Casimir bounds for spins 1/2 on a polyhedron of 9 quadrilaterals

All 11 sites have spin s = 1/2. H = Σ J Sᵢ·Sⱼ over 18 bonds:
J = 1 on the path 1–2–…–11, 1–4, 1–8, 2–9, 3–10, 4–7, 5–10, 6–11, 8–11
Bound E₀, the lowest of its 2048 energies, by splitting H into solvable pieces.

Bounds are rounded outwards (lower ones down, upper ones up). Gaps, the slack and its shares come from the printed numbers.

If H is a sum of pieces, E₀ is at least the sum of their lowest eigenvalues. S(A) sums the spins on the sites A, so S(A)² = Σ s(s+1) + 2Σ Sᵢ·Sⱼ. Two such spins of sizes a and b, coupled to c (written a ⊗ b → c), have S(A)·S(B) = [c(c+1) − a(a+1) − b(b+1)]/2. Images are under the 12 symmetries generated by (3 9)(4 8)(5 11), (1 3)(5 7)(8 10) and (1 5)(2 6)(3 7)(8 10)(9 11).

Minimizing each bond, E₀ ≥ −18×(1/2)×(1/2 + 1) = −13.5. That would need S₄·S(1,3,5,7) = −4×0.75 = −3, below its minimum −1.5.

A star is a site with some of its neighbours. A linear program shares the couplings among stars:
  S₄·S(1,3,5,7) ≥ −(1/2)×(2 + 1) = −1.5; likewise S₈·S(1,7,9,11) and S₁₀·S(3,5,9,11)
  S₂·S(1,3,9) ≥ −(1/2)×(3/2 + 1) = −1.25; likewise S₆·S(5,7,11)
So E₀ ≥ −3×1.5 − 2×1.25 = −7. Bicliques such as S(1,3)·S(2,4) gain nothing.

Any state's mean energy bounds E₀ from above. A collinear state with 2, 4, 6, 8, 10 down satisfies every bond and gives −18×0.25 = −4.5. In a coupled state Sᵢ acts as gᵢS(A) (projection theorem), with g = 1 at first. Joining A to B adds the energy K times the product S(A)·S(B), where K = Σ J gᵢgⱼ over the bonds between them:
  Align S(1,3,9) to 3/2: g = 1/3.
  Align S(4,8,10) to 3/2: g = 1/3.
  Align S(5,7,11) to 3/2: g = 1/3.
  S(1,3,9) with S₂, 3/2 ⊗ 1/2 → 1: product (2 − 3.75 − 0.75)/2 = −1.25, K = 3×1×(1/3) = 1, energy −1.25; g scales by (3.75 − 1.25)/2 = 5/4 and −1/4.
  S(5,7,11) with S₆, 3/2 ⊗ 1/2 → 1: product (2 − 3.75 − 0.75)/2 = −1.25, K = 3×1×(1/3) = 1, energy −1.25; g scales by (3.75 − 1.25)/2 = 5/4 and −1/4.
  S(1,2,3,9) with S(5,6,7,11), 1 ⊗ 1 → 2: product (6 − 2 − 2)/2 = 1, K = 0, energy 0; g scales by 1/2 and 1/2.
  S(1,2,3,5,6,7,9,11) with S(4,8,10), 2 ⊗ 3/2 → 1/2: product (0.75 − 6 − 3.75)/2 = −4.5, K = 12×1×(5/24)×(1/3) = 5/6, energy −3.75.
So E₀ ≤ −2×1.25 − 3.75 = −6.25, with S = 1/2.

method | certified E₀ | relative gap to −6.6694
18 bonds | ≥ −13.5000 | 102%
+ 65 stars | ≥ −7.0000 | 5.0%
+ 9 bicliques | ≥ −7.0000 | 5.0%
+ mixtures of S(A)², S(B)², S(A)·S(B) on pairs, ≤ 6 connected sites, stars or bicliques (<0.1 s) | ≥ −7.0000 | 5.0%
SDP, ⟨O†O⟩ ≥ 0 for O linear in the spins (10 moments, <0.1 s) | ≥ −13.5001 | 102%
SDP, O quadratic (116 moments, 0.1 s) | ≥ −6.7305 | 0.92%
collinear | ≤ −4.5000 | 33%
coupled | ≤ −6.2500 | 6.3%
diagonalization (blocks ≤ 165, <0.1 s) | −6.6695 to −6.6694 | 0

Uncertified ⟨Sᵢ·Sⱼ⟩, averaged over images, in the ground state (coupled state in brackets): −0.399 (−0.417) on 1–2, −0.356 (−0.313) on 1–4. The last split's slack, −6.6694 + 7 = 0.3306, divides among its pieces by how far their means in that state (from unrounded correlations) exceed their minima:
piece | mean | minimum | share with images
S₄·S(1,3,5,7) | −1.424 | −1.5 | 69%
S₂·S(1,3,9) | −1.1984 | −1.25 | 31%

Diagonalization finds S = 1/2 for the ground state. It puts other total spins, led by 3/2, above −5.6579, so at least 1.0115 higher.